Temple and Schur bounds for Cu₃Mn as a centred triangle

Site 1 is Mn²⁺ (s = 5/2); sites 2, 3, 4 are Cu²⁺ (s = 1/2). H = Σ J Sᵢ·Sⱼ over 6 bonds (model values, cm⁻¹):
J = −12 on 3–4
J = 10 on 1–3, 1–4
J = −10 on 2–4
J = 9 on 1–2
J = −9 on 2–3
Bound E(S), the lowest energy of total spin S, and find the ground state's spin.

Bounds are rounded outwards (lower ones down, upper ones up), and the squared elements w and the terms of Schur's sum are rounded up. Errors and differences come from the printed numbers.

With S(…) summing spins, H is H₀ = −12 S₃·S₄ − 10 S₂·S(3,4) + 10 S₁·S(2,3,4) plus V = −S₁·S₂ + S₂·S₃. If S(3,4) and S(2,3,4) have spins a and b, H₀ has Kambe's levels ε = −a(a+1) − 10 b(b+1) + 5 S(S+1) − 31. Piece by piece,
  −S₁·S₂ ≥ −(5/2)×(1/2) = −1.25
  S₂·S₃ ≥ −(1/2)×(1/2 + 1) = −0.75
So V ≥ −1.25 − 0.75 = −2.

By Weyl, a sector's nth level is at least its nth ε − 2; ρ is this bound for n = 2. Its first Kambe state has ⟨H⟩ = η ≥ E, where each bond of V adds J × projection factors × the dot product of the groups it joins. V's squared elements w to other states follow from 6j symbols, and only nonzero ones are listed. Temple gives E ≥ η − Σw/(ρ − η) if η < ρ. The Schur complement gives E ≥ L if L < ρ and Σ w/(ε − 2 − L) ≤ η − L.

S = 2, 3 multiplets: (a, b) = (1, 3/2) at ε = −40.5, (1, 1/2) at −10.5, (0, 1/2) at −8.5.
  η = −40.5 − 1×(1/3)×(−13/4) + 1×(1/2)×(1/2) = −235/6, between −39.16667 and −39.16666, and ρ = −12.5.
  To (1, 1/2) at −10.5: w < 1.556
  Temple: E ≥ −39.16667 − 1.556/26.66666 ≥ −39.2251.
  Schur: L = −39.2249 works, as 1.556/26.7249 ≤ 0.05823 ≤ 0.05823.

S = 1, 1 multiplet: (a, b) = (1, 3/2) at ε = −60.5.
  η = −60.5 − 1×(1/3)×(−21/4) + 1×(1/2)×(1/2) = −58.5, which is E.

Diagonalization certifies −39.222959 ≤ E(2) ≤ −39.222958. Errors from that upper end, relative to η − E ≈ −39.16666 + 39.222958 = 0.056298, with Schur and Ritz keeping the lowest Kambe states exactly:
  Weyl: ≥ −42.5 (5821%)
  Temple: ≥ −39.2251 (3.8%)
  1 state: ≥ −39.2249 (3.4%), ≤ −39.16666 (100%)
  2 states: ≥ −39.222960 (<0.01%), ≤ −39.222946 (0.021%)
Second-order perturbation theory, −39.16666 − 1.556/30 ≈ −39.2185, is too high by 7.9% of η − E.

For other spins Weyl gives E(3) ≥ −12.5 from (1, 3/2), E(4) ≥ 27.5 from (1, 3/2). So S = 1 is lowest, by between −39.222959 + 58.5 = 19.277041 and −39.222958 + 58.5 = 19.277042 cm⁻¹.